A correlation in the Ising ferromagnet on a two-dimensional net with coordination 2 and 5

The infinite net has sites A, B and C in each cell (x,y). The bonds are A–A(0,1), A–B, A–C, A–C(−1,0), B–C, C–C(0,1) and their translates, where a bare letter means cell 0. Each site has a spin + or −, and δᵢⱼ is 1 for equal spins and 0 otherwise. The Boltzmann weight has a factor (4/3)^δᵢⱼ for each bond. Up to a shift of the energy's zero, that is H = −ΣJσᵢσⱼ with βJ = 0.144. Bound ⟨δᵢⱼ⟩ on sites A and C(−1,0), averaged over the lattice's symmetries, in any periodic Gibbs state.

Bounds are rounded outwards (lower ones down, upper ones up), and the gaps between them come from the printed numbers.

Averaging over lattice symmetries and reversing all spins keeps a state Gibbs. In a Gibbs state any finite set of free sites has Boltzmann probabilities given its boundary (the Dobrushin–Lanford–Ruelle equations), but the boundary's distribution is unknown. So any quantity's average lies between its least and greatest conditional mean, and terms that average to zero by symmetry may be added to it first. The tables give these conditional means, with one boundary state for each distinct row of means, and in each ⟨X⟩ is the wanted average.

Let site 0 = A be free, with the boundary 1 = A(0,1), 2 = A(0,−1), 3 = B, 4 = C, 5 = C(−1,0). Take X = δ₀₅, Y = δ₀₃ and V = δ₃₄. By symmetry ⟨Y⟩ = ⟨V⟩.
boundary | odds +:− | X | Y | V | X − (1/7)(Y − V) | X + (2/17)(Y − V)
+++++ | 1024:243 | 0.8082 | 0.8082 | 1 | 0.836 | 0.786
++++− | 64:27 | 27/91 | 64/91 | 1 | 216/637 | 0.262
+++−+ | 64:27 | 64/91 | 64/91 | 0 | 0.603 | 1216/1547
+++−− | 4:3 | 3/7 | 4/7 | 0 | 0.347 | 0.496
++−++ | 64:27 | 64/91 | 27/91 | 0 | 0.661 | 0.738
++−+− | 4:3 | 3/7 | 3/7 | 0 | 0.367 | 0.479
++−−+ | 4:3 | 4/7 | 3/7 | 1 | 0.653 | 0.504
++−−− | 3:4 | 4/7 | 4/7 | 1 | 0.633 | 0.521
+−+++ | 64:27 | 64/91 | 64/91 | 1 | 0.746 | 0.668
+−++− | 4:3 | 3/7 | 4/7 | 1 | 0.490 | 0.378
+−+−+ | 4:3 | 4/7 | 4/7 | 0 | 0.490 | 0.639
+−+−− | 3:4 | 4/7 | 3/7 | 0 | 0.510 | 0.622
X − (1/7)(Y − V) is least at ++++−, so ⟨X⟩ ≥ 216/637. X + (2/17)(Y − V) is greatest at +++−+, so ⟨X⟩ ≤ 1216/1547.

Let sites 0 = C(−1,0) and 1 = A be free, with the boundary 2 = A(−1,0), 3 = B(−1,0), 4 = C(−1,1), 5 = C(−1,−1), 6 = A(0,1), 7 = A(0,−1), 8 = B, 9 = C. Take X = δ₀₁ and Y = (δ₄₆ + δ₅₇)/2. By symmetry ⟨X⟩ = ⟨Y⟩.
boundary | odds ++:+−:−+:−− | X | Y | X + (1/9)(X − Y) | X + (1/10)(X − Y)
++++++++ | 65536:15552:15552:6561 | 0.6986 | 1 | 0.665 | 0.668
+++++++− | 4096:1728:972:729 | 193/301 | 1 | 0.601 | 0.605
++++++−− | 1024:768:243:324 | 4/7 | 1 | 0.524 | 0.529
+++++−++ | 4096:1728:972:729 | 193/301 | 1/2 | 0.657 | 0.655
+++++−+− | 1024:768:243:324 | 4/7 | 1/2 | 0.579 | 0.579
+++++−−− | 3072:4096:729:1728 | 192/385 | 1/2 | 0.499 | 0.499
++++−−++ | 1024:768:243:324 | 4/7 | 0 | 0.635 | 0.629
++++−−+− | 3072:4096:729:1728 | 192/385 | 0 | 0.554 | 0.549
++++−−−− | 27648:65536:6561:27648 | 0.434 | 0 | 0.482 | 0.477
+++−+++− | 256:108:108:81 | 337/553 | 1/2 | 0.622 | 0.620
+++−+−++ | 256:108:108:81 | 337/553 | 1 | 0.566 | 0.570
+++−+−−− | 192:256:81:192 | 384/721 | 1 | 3119/6489 | 0.486
+++−−+++ | 256:108:108:81 | 337/553 | 0 | 0.677 | 3707/5530
+++−−+−− | 192:256:81:192 | 384/721 | 0 | 0.592 | 0.586
+++−−−+− | 192:256:81:192 | 384/721 | 1/2 | 0.536 | 0.536
X + (1/9)(X − Y) is least at +++−+−−−, so ⟨X⟩ ≥ 3119/6489. X + (1/10)(X − Y) is greatest at +++−−+++, so ⟨X⟩ ≤ 3707/5530.

Let sites 0 = B(−1,0), 1 = C(−1,0) and 2 = A be free, with the boundary 3 = A(−1,0), 4 = C(−1,1), 5 = C(−1,−1), 6 = A(0,1), 7 = A(0,−1), 8 = B, 9 = C. Take X = δ₁₂, Y = (δ₄₆ + δ₅₇)/2, V = δ₀₁ and W = δ₈₉. By symmetry ⟨X⟩ = ⟨Y⟩ and ⟨V⟩ = ⟨W⟩.
boundary | X | Y | V | W | X + (3/31)(X − Y) − (1/38)(V − W) | X + (1/16)(X − Y) + (1/20)(V − W)
+++++++ | 0.676 | 1 | 0.604 | 1 | 0.655 | 0.636
++++++− | 0.6285 | 1 | 0.6019 | 0 | 0.577 | 0.635
+++++−− | 4/7 | 1 | 337/562 | 1 | 0.540 | 0.525
++++−++ | 0.6285 | 1/2 | 0.6019 | 1 | 0.651 | 0.617
++++−+− | 4/7 | 1/2 | 337/562 | 0 | 0.563 | 0.606
++++−−− | 0.512 | 1/2 | 0.597 | 1 | 0.524 | 0.493
+++−−++ | 4/7 | 0 | 337/562 | 1 | 0.637 | 0.587
+++−−+− | 0.512 | 0 | 0.597 | 0 | 0.546 | 0.574
+++−−−− | 0.460 | 0 | 0.595 | 1 | 0.515 | 0.469
++−++++ | 0.6123 | 1/2 | 0.5864 | 1 | 0.634 | 0.599
++−+++− | 0.5936 | 1/2 | 316/541 | 0 | 0.587 | 0.629
++−++−− | 4/7 | 1/2 | 25/43 | 1 | 0.589 | 0.555
++−+−++ | 0.5936 | 1 | 316/541 | 1 | 0.565 | 0.547
++−+−+− | 4/7 | 1 | 25/43 | 0 | 0.51465 | 0.574
++−+−−− | 342/623 | 1 | 103/178 | 1 | 0.516 | 0.500
++−−+++ | 0.594 | 0 | 316/541 | 1 | 0.662 | 0.610
++−−++− | 4/7 | 0 | 25/43 | 0 | 0.611 | 383/602
++−−+−− | 342/623 | 0 | 103/178 | 1 | 0.613 | 0.562
++−−−+− | 342/623 | 1/2 | 103/178 | 0 | 0.538 | 0.581
++−−−−− | 0.5295 | 1/2 | 0.5763 | 1 | 0.544 | 0.510
+−−++++ | 0.540 | 0 | 0.567 | 1 | 0.604 | 0.552
+−−+++− | 0.5545 | 0 | 400/709 | 0 | 0.593 | 0.617
+−−++−− | 4/7 | 0 | 32/57 | 1 | 0.638 | 0.585
+−−+−++ | 0.5545 | 1/2 | 400/709 | 1 | 0.571 | 0.536
+−−+−+− | 4/7 | 1/2 | 32/57 | 0 | 0.564 | 0.604
+−−+−−− | 0.5882 | 1/2 | 100/179 | 1 | 0.608 | 0.572
+−−−−++ | 4/7 | 1 | 32/57 | 1 | 0.541 | 0.523
+−−−−+− | 0.5882 | 1 | 100/179 | 0 | 0.534 | 0.590
+−−−−−− | 0.6024 | 1 | 0.5563 | 1 | 0.576 | 0.555
X + (3/31)(X − Y) − (1/38)(V − W) is least at ++−+−+−, so ⟨X⟩ ≥ 0.5146. X + (1/16)(X − Y) + (1/20)(V − W) is greatest at ++−−++−, so ⟨X⟩ ≤ 383/602.

Using every such identity gives a linear program for the boundary states' probabilities. Each row below adds one set of free sites, which replaces any that it contains. Gaps are relative to |⟨δᵢⱼ⟩ − 1/2|, the distance from random states, which is 0.0765 at the last row's midpoint.
region added | unknowns | ⟨δᵢⱼ⟩ ≥ | ⟨δᵢⱼ⟩ ≤ | gap | time
each single site | 14 | 0.350 | 0.768 | 546% | 0.01 s
A, B | 6 | 0.350 | 0.768 | 546% | <0.01 s
A, C | 30 | 0.426 | 0.708 | 369% | 0.01 s
C(−1,0), A | 78 | 0.533 | 0.622 | 116% | 0.03 s
A, B, C | 62 | 0.533 | 0.622 | 116% | 0.02 s
B(−1,0), C(−1,0), A | 54 | 0.533 | 0.622 | 116% | 0.02 s
B(−1,0), C(−1,0), A, B | 28 | 0.533 | 0.622 | 116% | 0.01 s
A, B, C, A(0,1), B(0,1) | 78 | 0.554 | 0.603 | 64% | 0.06 s
B(−1,0), C(−1,0), A, B, A(0,1), B(0,1) | 128 | 0.560 | 0.592 | 42% | 0.2 s
B(−1,0), C(−1,0), A, B, C, A(0,1), B(0,1) | 128 | 0.566 | 0.587 | 27% | 0.3 s

In row 10, the range is [0.523, 0.626] from one region and its own symmetries alone, the same with identities between single sites and [0.565, 0.587] with those between pairs. Using translations as the only lattice symmetry gives [0.562, 0.588]. The largest shifts, in total variation, that each neighbour alone can cause in a site's distribution sum to as much as 5×1/7 ≈ 0.714, so Dobrushin's criterion proves the Gibbs state unique. With the weight (4/3)^(δᵢⱼ) changed to w^(δᵢⱼ), row 10 gives [0.523, 0.525] at w = 11/10, [0.544, 0.550] at w = 6/5, [0.595, 0.714] at w = 5/3 and [0.579, 0.946] at w = 5/2.